A Delsarte–Yudin test of the harmonic frame {0, 1, 3, 12, 17, 21} modulo 24 as a ground state of 1/r⁴ on ℂP⁵

N = 24 pure states of a system with 6 levels act as classical particles. Unit vectors x and y have the distance r = √(1 − |⟨x,y⟩|²). The energy E sums 1/r⁴ over all 276 pairs, and E₀ is its minimum. The candidate is the states with amplitudes ω^(ja)/√6, where ω = exp(2πi/24), a runs over 0, 1, 3, 12, 17, 21, and j = 0, …, 23.

Bounds are rounded outwards (lower ones down, upper ones up). Unlike other decimals, differences from a bound (also as percentages) use its printed value, and shares of the slack are rounded so that they add up.

Among the a, the differences 1, 2, …, 12 modulo 24 occur 1, 1, 2, 2, 1, 1, 1, 1, 2, 1, 1, 2 times. So |Σ ω^(ja)|² = 5, 5, 2, 1, 5, 8, 5, 9, 2, 5, 5, 4 for j = 1, …, 12, and dividing by 36 gives the squared overlaps.

With t = |⟨x,y⟩|², a pair has f(t) = 1/(1 − t)². The zonal polynomials of ℂP⁵ are P₁ = (6t − 1)/5, P₂ = (28t² − 14t + 1)/15, P₃ = (120t³ − 108t² + 24t − 1)/35, … Decimals are calculated from unrounded values, and then rounded.
t | partners n | f | P₁ | P₂ | P₃
1/36 | 2 | 1296/1225 | −1/6 | 41/972 | −23/1944
1/18 | 4 | 324/289 | −2/15 | 5/243 | 1/1701
1/9 | 1 | 81/64 | −1/15 | −17/1215 | 121/8505
5/36 | 12 | 1296/961 | −1/30 | −131/4860 | 1111/68040
2/9 | 2 | 81/49 | 1/15 | −59/1215 | 11/1215
1/4 | 2 | 16/9 | 1/10 | −1/20 | 1/280
So E/N = ½ Σ n f = 15.4554. The candidate's structure factors S_k = 1 + Σ n P_k are S₁ = 0, S₂ = 256/405, S₃ = 3442/2835, so it's a 1-design. Any configuration's S_k are sums of squares, and for h = Σ c_k P_k,
2E/N = 24c₀ − h(1) + Σ n (f − h) + Σ_(k≥1) c_k S_k.
A bound needs h ≤ f and c₁, c₂, … ≥ 0.

With S₁ = 0 the 23 partners have the mean t = 3/23, so Jensen's inequality suggests a tangent there. At t = 3/23, f = 529/400 and f′ = 12167/4000, so the tangent is h = 6877/4800 + (12167/4800) P₁. The slack f − h = (529/4000)(t − 3/23)²(33 − 23t)/(1 − t)² is nonnegative on [0, 1). Hence E₀/N ≥ (24c₀ − h(1))/2 = (24 × 6877/4800 − 1587/400)/2, and
15.208 ≤ E₀/N ≤ 15.456.

These bounds differ by 0.248, which is 6.7% of the 3.71 saved over random positions. Of the slack, 19.4% comes from t = 1/36, 21.4% from t = 1/18, 0.4% from t = 1/9, 0.9% from t = 5/36, 20.8% from t = 2/9 and 37.1% from t = 1/4. The candidate is not a ground state: numerical descent reaches a verified E/N ≤ 15.218, which is below the candidate's E/N by 0.237, or 96% of the gap. So 15.208 ≤ E₀/N ≤ 15.218.